Free energy of the spin-½ XY antiferromagnet in a field on the Cairo pentagonal lattice with two types of bond at T = 3

The infinite Cairo pentagonal lattice has sites A to F in each cell (x,y). With a bare letter meaning cell 0, the bonds of type 1 are the translates of A–B, A–E(0,−1), B–C(1,0), B–D, B–F(0,−1), C–E, D–E and E–F(−1,0); those of type 2 are the translates of A–C and D–F. Each site has Pauli matrices X, Y, Z, and H is the sum of XᵢXⱼ + YᵢYⱼ over bonds of type 1, (1/4) XᵢXⱼ + (1/4) YᵢYⱼ over bonds of type 2 and −Zᵢ over sites. Bound f = −T ln tr e^(−H/T) per site.

Bounds are rounded outwards (lower ones down, upper ones up). Gaps and their scale Δ come from the printed numbers, and Δ is rounded up.

Cover the lattice with copies of a tile of N sites. The product of their Gibbs states gives Nf ≤ −T ln tr e^(−H_tile/T) + ⟨cut bonds⟩ (Gibbs–Bogoliubov). For a lower bound, put bonds related by H's symmetries in one class, and divide each coupling in the tile by the share of its class that the tiles keep. H is then the mean of that tiling's symmetric images, and as f is concave in H, Nf is at least the scaled tile's free energy.

The tile 1 = F(0,−1), 2 = A, 3 = B, 4 = C, 5 = D, 6 = E has the trace e^(2.69) + e^(2.58) + e^(2.18) + e^(2.14) + e^(2.13) + … ≈ 144.15, and the cut bonds average zero, so f ≤ −2.4854. Scaling 1–3, 2–3, 3–5, 4–6, 5–6 by 8/5 and 2–4 by 2 makes the trace e^(3.90) + e^(3.40) + e^(3.33) + e^(3.07) + e^(3.06) + … ≈ 287.7, so f ≥ −2.8310.

These are the bounds from the tiles found to keep the most squared coupling, with times that leave out that search.
N | bonds kept | f ≥ | f ≤ | time
6 | 6 of 10 | −2.8310 | −2.4854 | 0.02 s
12 | 14 of 20 | −2.7403 | −2.5303 | 2 s

Now order the sites by y, then x, then letter. Give each a shield, a few earlier sites, and let h be its bonds to earlier sites plus its field. By strong subadditivity, f is at least the mean over sites of ⟨h⟩ − T[S(site and shield) − S(shield)]. Each term alone is at least −T ln λmax(R), where R is e^(−h/T) traced over the site.
A has the earlier neighbour E(0,−1), and R has eigenvalues 2.321, 2.372. Its shield then grows by F(0,−1), B(−1,0), F(−1,0).
B has the earlier neighbours A, F(0,−1), and R has eigenvalues 2.112, 2.547, 2.651, 3.086. Its shield then grows by F(−1,0), E(1,−1).
C has the earlier neighbours A, B(−1,0), and R has eigenvalues 2.242, 2.335, 2.389, 2.482. Its shield then grows by F(−1,0), B.
D has the earlier neighbour B, and R has eigenvalues 2.321, 2.372. Its shield then grows by F(−1,0), C, F(1,−1).
E has the earlier neighbours D, C, F(−1,0), and R has eigenvalues 2.321 (×2), 2.372 (×2), 2.789, 2.950, 3.887, 3.945. Its shield then grows by E(−1,0).
F has the earlier neighbour D, and R has eigenvalues 2.125, 2.128. Its shield then grows by E, B, F(1,−1).
So −(1/2) ln(2.372 × 3.086 × 2.482 × 2.372 × 3.945 × 2.128) gives f ≥ −2.95. The Markov entropy decomposition instead minimizes that mean over density matrices that agree wherever their images under H's symmetries overlap, with shields grown to k sites. Its gap to the best tiling's f ≤ −2.5303 is given relative to Δ = 0.559, the most that the best lower bound lets f lie below −T ln 2.
k | unknown averages | f ≥ | gap/Δ | time
1 | 38 | −2.7712 | 43% | 0.3 s
2 | 48 | −2.6639 | 24% | 0.2 s
3 | 150 | −2.6404 | 20% | 0.3 s
4 | 708 | −2.6377 | 19% | 2 s

These are some uncertified averages in the density matrices that attain those bounds, with a dash where none of them holds the sites.
average | k = 1 | k = 2 | k = 4
⟨XX⟩ on A, B | −0.373 | −0.313 | −0.283
⟨XX⟩ on A, C | −0.120 | −0.058 | −0.057
⟨Z⟩ on A | 0.248 | 0.267 | 0.269
⟨Z⟩ on B | 0.209 | 0.217 | 0.223
⟨XX⟩ on A, F(0,−1) | 0.522 | 0.183 | 0.081
⟨XX⟩ on E(0,−1), F(0,−1) | 0.227 | −0.021 | −0.006
⟨XX⟩ on D, F(−1,0) | 0.518 | 0.192 | 0.086
⟨XX⟩ on B, F(−1,0) | – | −0.413 | −0.024

With translations as the only lattice symmetry, k = 3 gives −2.6499. For comparison, the high-temperature series −T ln 2 − (89/48)T⁻¹ + (11873/4608)T⁻³ is no bound. It is set beside the bounds on f here.
T | k = 3 ≥ | tiles ≤ | series
12 | −8.472 | −8.442 | −8.471
6 | −4.460 | −4.402 | −4.456
3 | −2.641 | −2.530 | −2.602
3/2 | −1.969 | −1.771 | −1.512
3/4 | −1.822 | −1.527 | 3.115